Barta bounds for the even (0,1) level of charges 2 and −1 in a plane at R = 5

An electron in ℝ² has H = −½Δ − 2/r_A + 1/r_B in atomic units, with A and B fixed 5 apart. With ξ = (r_A+r_B)/5 and η = (r_B−r_A)/5, the even (0,1) state is f(ξ)g(η), where f has no node and g has one node. We enclose its energy E without any integral.

Bounds are rounded outwards (lower ones down, upper ones up). Gaps come from the printed bounds.

For E = −(2/25)p², 2r_Ar_B(H−E) acts on fg as the sum of
X = −(ξ²−1)∂² − ξ∂ + p²(ξ²−1) − 5ξ and Y = −(1−η²)∂² + η∂ + p²(1−η²) − 15η.
X's lowest eigenvalue α and Y's second β grow with p and cancel at this level, so α + β ≥ 0 at some p proves E ≥ −(2/25)p². Barta's inequality, applied between the nodes, keeps them within the ranges of Xf/f and Yg/g for trial functions with the right numbers of nodes. These ratios have poles unless Xf and Yg vanish at the nodes.

From below, take p = 2.82, t = (ξ−1)/(ξ+1) in [0,1), and f = (ξ+1)^(0.3866) e^(−2.82ξ)h(t). Then Xf/f has the term (5.64×0.8866 − 5)ξ ≥ 0.000424, and the rest is −2.3737 + 0.0438t − [t(1−t)²h″ + (0.5 − 12.5068t + 0.7268t²)h′]/h. Put h = exp(∫v dt) with v = −0.0035. That makes the rest
−2.3720 + (5×10⁻⁵)t + 0.0026t² − (1×10⁻⁵)t³,
which runs from −2.3720 at t = 0 to −2.3694 at 1. Adding the ξ term's 0.000424, α ≥ −2.372.
Put g = (η−0.9287)exp(∫v dη) with v = ℓ + (η−0.9287)(−0.4671 + 0.3241η − 0.127η²), where ℓ ≈ 3.3767 has the least degree that makes Yg vanish at 0.9287. Then Yg/g = 7.9524 − 15η − 7.9524η² − (1−η²)(13.7517 − 4.9695η + 3.5778η² − 1.6469η³ + 0.3905η⁴ − 0.1123η⁵ + 0.0161η⁶) + η(3.8105 − 0.7681η + 0.4420η² − 0.127η³) − (−8.2061 − 6.1052η + 0.6802η² − 0.6482η³ + 0.254η⁴), the last bracket coming from differentiating the factor (η−0.9287). That is
2.4068 − 0.1148η + 0.7732η² − 2.2323η³ + 2.8063η⁴ − 1.5346η⁵ + 0.3744η⁶ − 0.1123η⁷ + 0.0161η⁸,
whose turning and end values are 10.3709 at η = −1, 2.4007 at 0.15, 2.4010 at 0.25 and 2.3827 at 1. So β ≥ 2.382, α + β ≥ 0.01, and E ≥ −(2/25)(2.82)² ≥ −0.6362. Here and below, coefficients are shown rounded, but each step and value uses the exact ones.

From above, take p = 2.76, and f = (ξ+1)^(0.405) e^(−2.76ξ)h(t). Then Xf/f has the term (5.52×0.905 − 5)ξ ≤ −0.0044, and the rest is −2.438 + 0.038t − [t(1−t)²h″ + (0.5 − 12.23t + 0.69t²)h′]/h. Put h = exp(∫v dt) with v = −0.003. That makes the rest
−2.437 + 0.002t + 0.002t² − (9×10⁻⁶)t³,
which runs from −2.437 at t = 0 to −2.433 at 1. Adding the ξ term's −0.0044, α ≤ −2.43.
Put g = (η−0.928)exp(∫v dη) with v = ℓ + (η−0.928)(−1.205 + 2.22η − 1.647η²), where ℓ ≈ 3.343 has the least degree that makes Yg vanish at 0.928. Then Yg/g = 7.618 − 15η − 7.618η² − (1−η²)(16.634 − 21.634η + 39.162η² − 39.172η³ + 24.806η⁴ − 12.347η⁵ + 2.713η⁶) + η(4.461 − 3.265η + 3.748η² − 1.647η³) − (−9.614 − 2.245η − 0.884η² − 4.44η³ + 3.294η⁴)
= 0.598 + 13.339η − 32.527η² + 25.727η³ + 9.415η⁴ − 26.825η⁵ + 22.093η⁶ − 12.347η⁷ + 2.713η⁸,
whose turning and end values are 2.397 at η = −1, −23.367 at −0.74, 2.420 at 0.37, 2.307 at 0.65, 2.361 at 0.86 and 2.186 at 1. So β ≤ 2.43, α + β ≤ 0, and E ≤ −(2/25)(2.76)² ≤ −0.609.

At p = 2.82, α's floor −2.372 becomes −2.374 without the coefficient −0.0035. At p = 2.82, β's floor 2.382 becomes −4.87 with the node 0.9287 at 0.8787, −115.04 with the node 0.9287 at 0.9787, 1.96 without the coefficient −0.4671, 2.02 without the coefficient 0.3241 and 2.32 without the coefficient −0.127. Without (ξ+1)^(0.3866), Xf/f would fall like −2.18ξ and give no bound.

Tuning p, the nodes and the polynomials in the two exponents, of the listed degrees in t and η, gives these bounds on E. It starts from a fit to the finite-difference results below. The slack is how far the floors lie under α and β at the true p.
degrees | lower | upper | gap/(−E) | slack under α, β | time
0, 1 | −0.663 | none | – | 0.002, 0.3 | 60 ms
0, 2 | −0.640 | −0.246 | 62% | 0.002, 0.06 | 90 ms
1, 3 | −0.636 | −0.563 | 12% | 7×10⁻⁶, 0.02 | 0.1 s
1, 4 | −0.635 | −0.615 | 3.2% | 7×10⁻⁶, 0.004 | 0.1 s
2, 5 | −0.6338 | −0.6292 | 0.73% | <10⁻⁶, 0.002 | 0.1 s
3, 7 | −0.63365 | −0.63302 | 0.099% | <10⁻⁶, 0.0005 | 0.3 s
4, 9 | −0.63362 | −0.63346 | 0.025% | <10⁻⁶, 0.0003 | 0.3 s

Finite differences, uncertified, give E ≈ −0.633579 and α = −β ≈ −2.378, with g vanishing at η ≈ 0.929.